Quantum bond vibrations in a C₁₈H₁₂ skeleton with one four-membered ring, one five-membered ring and two six-membered rings

In a Su–Schrieffer–Heeger model without Coulomb terms, 18 π electrons in all, each of spin ½, move on 18 carbon atoms, bonded along 1–2–3–4–5–6–7–8–9–10–11–12–8, 2–7, 3–13–14–15–16–17–18–13, 6–9. The one-electron matrix h has −t on each of the 21 bonds, and each t is the coordinate of its own untruncated oscillator, with the potential (t − 1)²/κ and the quantum ω. In units of an unstrained bond's hopping, κ = 0.6 and ω = 0.1. Enclose the ground energy E, counted from the free oscillators' zero-point energy.

Bounds are rounded outwards (lower ones down, upper ones up), and both terms of a bond's energy are rounded so as to lower it. The tables' gaps come from the printed numbers.

At t = 1, det(x + h) = (x − 1)(x + 1)(x¹⁶ − 20x¹⁴ + 157x¹² − 2x¹¹ − 623x¹⁰ + 24x⁹ + 1340x⁸ − 100x⁷ − 1546x⁶ + 176x⁵ + 871x⁴ − 126x³ − 182x² + 24x + 4). The occupied Hückel levels are −2.595, −2.203, −1.808, −1.378, −1.303, −1.000, −0.923, −0.715, −0.247, which give −24.344. A Lewis structure that doubles 1–2, 3–4, 5–6, 7–8, 9–10, 11–12, 13–18, 14–15, 16–17, at t = 1.6, gives E ≤ −9·2.6 = −23.4.

At any geometry the electrons' energy is at least −tr|X|, with X = h − μ, and tr|X| ≤ tr(A + XA⁻¹X)/2 for every matrix A > 0. That is quadratic in the t's, so H lies above a set of softened harmonic oscillators. For μ = 0 and a diagonal A, each atom adds −A/2. A bond gains −ct², with c the mean of 1/A on its two atoms, and its ground energy is −c/(1 − κc) + (ω/2)(√(1 − κc) − 1).
A = 2.1, as in McClelland's bound, gives E ≥ −18·1.05 − 21(0.6667 + 0.0078) = −33.0645. Better, take A = 1.5 on the one atom with one bond, 2 on the ten atoms with two bonds and 2.4 on the seven atoms with three bonds:
one bond of type 1–3: c = 13/24, 1 − κc = 27/40, energy −0.8025 − 0.009
seven bonds of type 2–2: c = 1/2, 1 − κc = 7/10, energy −0.7143 − 0.0082
six bonds of type 2–3: c = 11/24, 1 − κc = 29/40, energy −0.6322 − 0.0075
seven bonds of type 3–3: c = 5/12, 1 − κc = 3/4, energy −0.5556 − 0.0067
So E ≥ −(1·1.5 + 10·2 + 7·2.4)/2 − 1·0.8115 − 7·0.7225 − 6·0.6397 − 7·0.5623 = −32.7933.

From above, relaxing the bonds to t = 1 + κp, with p the bond order, moves the levels to −3.39, −2.97, −2.49, −1.88, −1.78, −1.41, −1.26, −1.03, −0.42, at an elastic cost of 4.480. From the unrounded levels, that determinant gives E ≤ −28.776, and mixing in states with one phonon and one electron–hole pair gives E ≤ −28.842 (40 ms). The unrounded levels' HOMO–LUMO gap goes from 0.347 to 0.618. The tables give upper minus lower bound relative to the upper bound's gain over Hückel, here 4.498. The choice A = |X|, with μ at the Fermi level, makes the inequality exact at one geometry. At the relaxed one its diagonal is 1.19, 2.19, 2.00, 1.78, 1.77, 1.99, 1.88, 1.92, 1.92, 1.77, 1.75, 1.77, 2.13, 1.80, 1.87, 1.83, 1.87, 1.80. The first two rows are worked above, and each later bound is a separate certificate with a full matrix A.
A | E ≥ | gap
a number | −33.0645 | 94%
by number of bonds | −32.7933 | 88%
|X| with every t ≈ 1.35 | no bound: the oscillators are unstable | undefined
|X| at the relaxed geometry | −29.120 | 6.2%
optimized (70 ms) | −29.094 | 5.6%

At the relaxed geometry the comparison potential touches the true one and is convex, so for classical nuclei that geometry is the global minimum (to 10⁻⁶ in energy). The optimized A leaves frequencies of 0.42 to 0.87 times ω. Against the determinant it loses 0.318, 5.7% of that in the potential's minimum and 94.3% in zero-point energy, while the phonon admixture gains 0.066. Uncertified:
bonds | Hückel p | relaxed t | mean t in the lower bound
1–2 | 0.73 | 1.47 | 1.46
2–3 | 0.43 | 1.23 | 1.24
2–7 | 0.48 | 1.26 | 1.27
3–4, 11–12 | 0.69 | 1.45 | 1.42
3–13 | 0.41 | 1.22 | 1.23
4–5 | 0.59 | 1.32 | 1.34
5–6 | 0.69 | 1.45 | 1.41
6–7 | 0.48 | 1.27 | 1.28
6–9 | 0.34 | 1.17 | 1.19
7–8 | 0.47 | 1.33 | 1.30
8–9 | 0.43 | 1.24 | 1.23
8–12 | 0.58 | 1.32 | 1.34
9–10 | 0.70 | 1.45 | 1.43
10–11 | 0.58 | 1.31 | 1.33
13–14, 13–18 | 0.60 | 1.37 | 1.36
14–15, 17–18 | 0.68 | 1.41 | 1.41
15–16, 16–17 | 0.66 | 1.39 | 1.39

one change | range of relaxed t | E ≥, relaxed A | E ≥, optimized A | E ≤ | gap
ω = 0.03 | as above | −28.880 | −28.877 | −28.797 | 1.8%
ω = 0.3 | as above | −29.804 | −29.651 | −28.952 | 15%
ω = 0.5 | as above | −30.489 | −30.157 | −29.043 | 24%
ω = 1 | as above | −32.201 | −31.303 | −29.222 | 43%
κ = 0.1 | 1.03 to 1.07 | −25.144 | −25.142 | −25.091 | 6.8%
κ = 0.2 | 1.06 to 1.15 | −25.941 | −25.936 | −25.839 | 6.5%
κ = 0.3 | 1.09 to 1.23 | −26.736 | −26.728 | −26.588 | 6.2%
κ = 1.2 | 1.31 to 2.03 | unstable | −33.847 | −33.426 | 4.6%
κ = 1.5 | 1.36 to 2.33 | unstable | −36.255 | −35.773 | 4.2%